A particle in a convex heptagon

The vertices are A(0, 0), B(5, 0), C(7, 1), D(8, 3), E(7, 4), F(3, 4) and G(0, 2). Bound the lowest eigenvalue λ of the continuum −∇² with hard walls.

Bounds are rounded outwards (lower ones down, upper ones up), and mean energies are rounded up. Gaps and errors come from the printed bounds.

Each side has a linear function d that vanishes on it, and a point's distance from it is d/|∇d|.

side | function | length | value at (4, 2) | length/distance
AB | d₁ = y | 5 | 2 | 5/2
BC | d₂ = 2y + 5 − x | √5 | 5 | 1
CD | d₃ = y + 13 − 2x | √5 | 7 | 5/7
DE | d₄ = 11 − x − y | √2 | 5 | 2/5
EF | d₅ = 4 − y | 4 | 2 | 2
FG | d₆ = 2x + 6 − 3y | √13 | 8 | 13/8
GA | d₇ = x | 2 | 4 | 1/2

The area is S = 25.5, the perimeter P = 20.492, and the last column adds up to Q = 8.7393. As d₁ + d₅ = 4, the inradius is R ≤ 4/(1 + 1) ≤ 2.000. With j = 2.4048255… the first zero of J₀, the classical inequalities for convex regions give:

name | inequality | bound
Hersch | λ ≥ (π/2R)² | 0.6168
Makai | λ ≥ (πP/4S)² | 0.3983
Faber–Krahn | λ ≥ πj²/S | 0.7124
Pólya–Szegő | λ ≤ j²Q/2S | 0.9910
Pólya | λ ≤ (πP/2S)² | 1.594

Next, |∇ψ|² = (1/10)(∂xψ + 3∂yψ)² + (1/10)(3∂xψ − ∂yψ)². The longest chords in these directions are (4/3)×(1, 3) (between F and (5/3, 0)) and (17/9)×(3, −1) (between C and (4/3, 26/9)). On a chord t×v, the squared derivative along v costs at least π²/t², so λ ≥ π²(9/160 + 81/2890) ≥ 0.8317.

Barta's bound is the infimum of −∇²φ/φ for a positive φ. With φ = d₁^0.9 d₂^0.1 d₃^0.8 d₄^0.5 d₅^0.6 d₆^0.4 d₇^0.8 that ratio is

0.09/d₁² + 0.45/d₂² + 0.8/d₃² + 0.5/d₄² + 0.24/d₅² + 3.12/d₆² + 0.16/d₇² − 0.36/(d₁d₂) − 1.44/(d₁d₃) + 0.9/(d₁d₄) + 1.08/(d₁d₅) + 2.16/(d₁d₆) − 0.64/(d₂d₃) + 0.1/(d₂d₄) + 0.24/(d₂d₅) + 0.64/(d₂d₆) + 0.16/(d₂d₇) − 0.8/(d₃d₄) + 0.96/(d₃d₅) + 4.48/(d₃d₆) + 2.56/(d₃d₇) − 0.6/(d₄d₅) − 0.4/(d₄d₆) + 0.8/(d₄d₇) − 1.44/(d₅d₆) − 1.28/(d₆d₇).

Exact Bernstein coefficients on 11 triangles show it to be at least 0.635. At (4.5, 1.8), where d = (1.8, 4.1, 5.8, 4.7, 2.2, 9.6, 4.5), it is 0.6371. This bound is below Faber–Krahn's.

Crouzeix–Raviart elements prove λ₂ ≥ 1.59, so Temple's bound is mean − variance/(1.59 − mean). The trial states are d₁d₂d₃d₄d₅d₆d₇ times a polynomial. The mean energy and variance below belong to the polynomial that is best for Temple, and Rayleigh's upper bound has its own.

degree | terms | mean | variance | Temple | Rayleigh | gap/Rayleigh | time
0 | 1 | 1.014 | 0.504 | 0.139 | 1.014 | 86% | 9 ms
1 | 3 | 0.9986 | 0.5002 | 0.1528 | 0.9689 | 84% | 10 ms
2 | 6 | 0.9943 | 0.38323 | 0.3509 | 0.9283 | 62% | 10 ms
4 | 15 | 1.0230 | 0.2813 | 0.5268 | 0.9128 | 42% | 20 ms
6 | 28 | 1.0246 | 0.234 | 0.6107 | 0.9084 | 33% | 30 ms
8 | 45 | 1.0239 | 0.202 | 0.6670 | 0.9071 | 26% | 50 ms

Lehmann–Goerisch with 856 quintic finite-element functions gives 0.9058753 ≤ λ ≤ 0.9058763. Measured from the latter, Temple's error at degree 8 is about 200 times Rayleigh's. At B, with 153.4°, ψ grows as r^1.17, but these polynomials as r².